The first gap of the optical superlattice 2 cos 2x + 1.5 cos 4x

An atom on the infinite line has H = −d²/dx² + V with V = 2 cos 2x + 1.5 cos 4x, of period π, in recoil units. Bound the gap between bands 1 and 2.

Bounds are rounded outwards (lower ones down, upper ones up). Percentages, and bounds on the gap for this V, come from the printed numbers.

V is even, so by Floquet theory gap n lies between the levels aₙ and bₙ that grow out of cos nx and sin nx. Here they are a₁ and b₁, of antiperiod π. Subdividing the period proves V ≥ v = −1.84, against −3.5 from the amplitudes alone.

a₁ is the lowest level among cos x, cos 3x, cos 5x, …, where
V cos x = cos x + 1.75 cos 3x + 0.75 cos 5x
V cos 3x = 1.75 cos x + cos 5x + 0.75 cos 7x
V cos 5x = 0.75 cos x + cos 3x + cos 7x + 0.75 cos 9x
Twice the mean of f(H − E)g, for f and g up to cos 5x, is the matrix

  [2 − E, 1.75, 0.75]
  [1.75, 9 − E, 1]
  [0.75, 1, 25 − E]

At E = 1.577 its pivots in Gaussian elimination (exact in sign) are 0.423, 0.183 and −2.06. As one is negative, min–max gives a₁ < 1.577. On the omitted waves H − E ≥ q² + v − E, where q ≥ 7 is the wave number. So the Schur complement is at least the matrix minus Σ uuᵀ/(q² + v − E), with u each wave's column of couplings. For the lower bound take E = 1.575:

omitted | u | denominator
cos 7x | (0, 0.75, 1) | 49 − 1.84 − 1.575 = 45.585
cos 9x | (0, 0, 0.75) | 81 − 1.84 − 1.575 = 77.585

The entries that change are
(2, 2): 7.425 − 0.5625/45.585 ≈ 7.41266
(2, 3): 1 − 0.75/45.585 ≈ 0.98355
(3, 3): 23.425 − 1/45.585 − 0.5625/77.585 ≈ 23.39581

The pivots become 0.425, 0.207 and 0.650. As none is negative, a₁ ≥ 1.575.

b₁ is the lowest level among sin x, sin 3x, sin 5x, …, where
V sin x = −sin x + 0.25 sin 3x + 0.75 sin 5x
V sin 3x = 0.25 sin x + sin 5x + 0.75 sin 7x
V sin 5x = 0.75 sin x + sin 3x + sin 7x + 0.75 sin 9x
Up to sin 5x the matrix is

  [−E, 0.25, 0.75]
  [0.25, 9 − E, 1]
  [0.75, 1, 25 − E]

At E = −0.027 its pivots are 0.0270, 6.71 and −1.07. As one is negative, b₁ < −0.027. For the lower bound take E = −0.028:

omitted | u | denominator
sin 7x | (0, 0.75, 1) | 49 − 1.84 + 0.028 = 47.188
sin 9x | (0, 0, 0.75) | 81 − 1.84 + 0.028 = 79.188

The entries that change are
(2, 2): 9.028 − 0.5625/47.188 ≈ 9.0161
(2, 3): 1 − 0.75/47.188 ≈ 0.9841
(3, 3): 25.028 − 1/47.188 − 0.5625/79.188 ≈ 24.9997

The pivots become 0.0280, 6.78 and 0.100. As none is negative, b₁ ≥ −0.028.

So 1.602 ≤ a₁ − b₁ ≤ 1.605. With other numbers of waves in each sector:

waves | b₁ | a₁ | uncertainty/gap | time
1 | [−0.033, 0.001] | [1.43, 2.01] | 38% | 7 ms
2 | [−0.030, −0.006] | [1.574, 1.587] | 2.3% | 3 ms
3 | [−0.027916, −0.027861] | [1.57531, 1.57613] | 0.055% | 2 ms
4 | [−0.0279129, −0.0279073] | [1.5753466, 1.5753487] | 0.00048% | 2 ms

The gap therefore lies in [1.6032539, 1.6032616].

A band's Wannier function is centred on x = 0 if its two edges have the same parity, and on π/2 otherwise (Kohn, Zak). Certified with up to 24 waves, and rounded outwards:

band | bottom | top | centre
1 | a₀ ≥ −0.43 | b₁ ≤ −0.02 | π/2
2 | a₁ ≥ 1.57 | b₂ ≤ 3.16 | π/2
3 | a₂ ≥ 4.98 | b₃ ≤ 8.94 | π/2

Changing one amplitude:

amplitude of cos 4x | a₁ − b₁
−1.5 | [2.32, 2.33]
0 | [1.96, 1.97]
0.75 | [1.78, 1.79]
1.5 | [1.60, 1.61]
3 | [1.26, 1.27]
4.5 | [0.976, 0.977]